Barta bounds for the 5fσ level of SiH¹⁴⁺ at R = 1

An electron in ℝ³ has H = −½Δ − 14/r_A − 1/r_B in atomic units, with A and B fixed 1 apart. With ξ = r_A+r_B and η = r_B−r_A, 5fσ is f(ξ)g(η), where f has one node and g has 3 nodes. We enclose its energy E without any integral.

Bounds are rounded outwards (lower ones down, upper ones up). Gaps come from the printed bounds.

For E = −2p², 2r_Ar_B(H−E) acts on fg as the sum of
X = −(ξ²−1)∂² − 2ξ∂ + p²(ξ²−1) − 15ξ and Y = −(1−η²)∂² + 2η∂ + p²(1−η²) − 13η.
X's second eigenvalue α and Y's fourth β grow with p and cancel at 5fσ, so α + β ≥ 0 at some p proves E ≥ −2p². Barta's inequality, applied between the nodes, keeps them within the ranges of Xf/f and Yg/g for trial functions with the right numbers of nodes. These ratios have poles unless Xf and Yg vanish at the nodes.

From below, take p = 1.57, t = (ξ−1)/(ξ+1) in [0,1), and f = (ξ+1)^(3.78) e^(−1.57ξ)h(t). Then Xf/f has the term (3.14×4.78 − 15)ξ ≥ 0.0092, and the rest is −15.649 − 14.288t − [t(1−t)²h″ + (1 − 0.72t − 6.56t²)h′]/h. Put h = (t−0.4)exp(∫v dt) with v ≈ 1.172, which makes Xf vanish at 0.4. That makes the rest
−14.321 − 4.507t + 8.094t² − 1.374t³,
whose turning and end values are −14.321 at t = 0, −14.982 at 0.30 and −12.109 at 1. Adding the ξ term's 0.0092, α ≥ −14.98.
Put g = (η+0.35)(η−0.46)(η−0.9)exp(∫v dη) with v ≈ 1.615 − 0.027η + 0.091η², which makes Yg vanish at −0.35, 0.46 and 0.9. Then Yg/g = 2.465 − 13η − 2.465η² − (1−η²)(2.581 + 0.094η + 0.295η² − 0.005η³ + 0.008η⁴) + 2η(1.615 − 0.027η + 0.091η²) − (−15.323 − 9.296η − 0.020η² − 0.547η³), the last bracket coming from differentiating the factor (η+0.35)(η−0.46)(η−0.9). That is
15.207 − 0.568η − 0.215η² + 0.828η³ + 0.287η⁴ − 0.005η⁵ + 0.008η⁶,
whose turning and end values are 15.032 at η = −1, 15.356 at −0.44, 14.991 at 0.51 and 15.543 at 1. So β ≥ 14.99, α + β ≥ 0.01, and E ≥ −2(1.57)² ≥ −4.93. Here and below, coefficients are shown rounded, but each step and value uses the exact ones.

From above, take p = 1.4, and f = (ξ+1)^(4.35) e^(−1.4ξ)h(t). Then Xf/f has the term (2.8×5.35 − 15)ξ ≤ −0.02, and the rest is −16.53 − 18.923t − [t(1−t)²h″ + (1 + 1.1t − 7.7t²)h′]/h. Put h = (t−0.5)exp(∫v dt) with v = 1.5, which makes Xf vanish at 0.5. That makes the rest
−16.03 − 10.623t + 13.05t² − 2.25t³,
whose turning and end values are −16.030 at t = 0, −18.374 at 0.46 and −15.853 at 1. Adding the ξ term's −0.02, α ≤ −15.87.
Put g = (η+0.34)(η−0.46)(η−0.9)exp(∫v dη) with v = ℓ + (η+0.34)(η−0.46)(η−0.9)(−0.01), where ℓ ≈ 1.619 − 0.102η + 0.161η² has the least degree that makes Yg vanish at −0.34, 0.46 and 0.9. Then Yg/g = 1.96 − 13η − 1.96η² − (1−η²)(2.515 + 0.015η + 0.533η² − 0.067η³ + 0.031η⁴ − 0.003η⁵ + 0.0001η⁶) + 2η(1.617 − 0.101η + 0.171η² − 0.01η³) − (−15.605 − 8.867η + 0.221η² − 1.005η³ + 0.06η⁴)
= 15.050 − 0.913η − 0.401η² + 1.429η³ + 0.422η⁴ − 0.063η⁵ + 0.031η⁶ − 0.003η⁷ + 0.0001η⁸,
whose turning and end values are 14.654 at η = −1, 15.271 at −0.41, 14.696 at 0.51 and 15.551 at 1. So β ≤ 15.56, α + β ≤ −0.31, and E ≤ −2(1.4)² ≤ −3.92.

At p = 1.57, α's floor −14.98 becomes −15.06 with the node 0.4 at 0.39 and −15.06 with the node 0.4 at 0.41. At p = 1.57, β's floor 14.99 becomes 13.67 with the node −0.35 at −0.4, 13.15 with the node −0.35 at −0.3, 11.26 with the node 0.46 at 0.41, 8.59 with the node 0.46 at 0.51, 2.30 with the node 0.9 at 0.85 and −4.37 with the node 0.9 at 0.95. Without (ξ+1)^(3.78), Xf/f would fall like −11.86ξ and give no bound.

Tuning p, the nodes and the polynomials in the two exponents, of the listed degrees in t and η, gives these bounds on E. It starts from a fit to the finite-difference results below. The slack is how far the floors lie under α and β at the true p.
degrees | lower | upper | gap/(−E) | slack under α, β | time
1, 3 | −4.86 | −4.35 | 11% | 0.4, 0.004 | 0.1 s
1, 4 | −4.86 | −4.36 | 11% | 0.4, 0.0006 | 0.1 s
2, 5 | −4.770 | −4.685 | 1.8% | 0.1, 9×10⁻⁵ | 0.2 s
2, 6 | −4.769 | −4.685 | 1.8% | 0.1, 2×10⁻⁵ | 0.2 s
3, 7 | −4.729 | −4.709 | 0.42% | 0.01, 3×10⁻⁶ | 0.2 s
4, 9 | −4.7263 | −4.7237 | 0.055% | 0.005, <10⁻⁶ | 0.2 s
5, 11 | −4.72483 | −4.72431 | 0.011% | 0.0005, <10⁻⁶ | 0.2 s

Finite differences, uncertified, give E ≈ −4.72466 and α = −β ≈ −15.15, with f vanishing at t ≈ 0.417 and g vanishing at η ≈ −0.349, 0.459 and 0.899.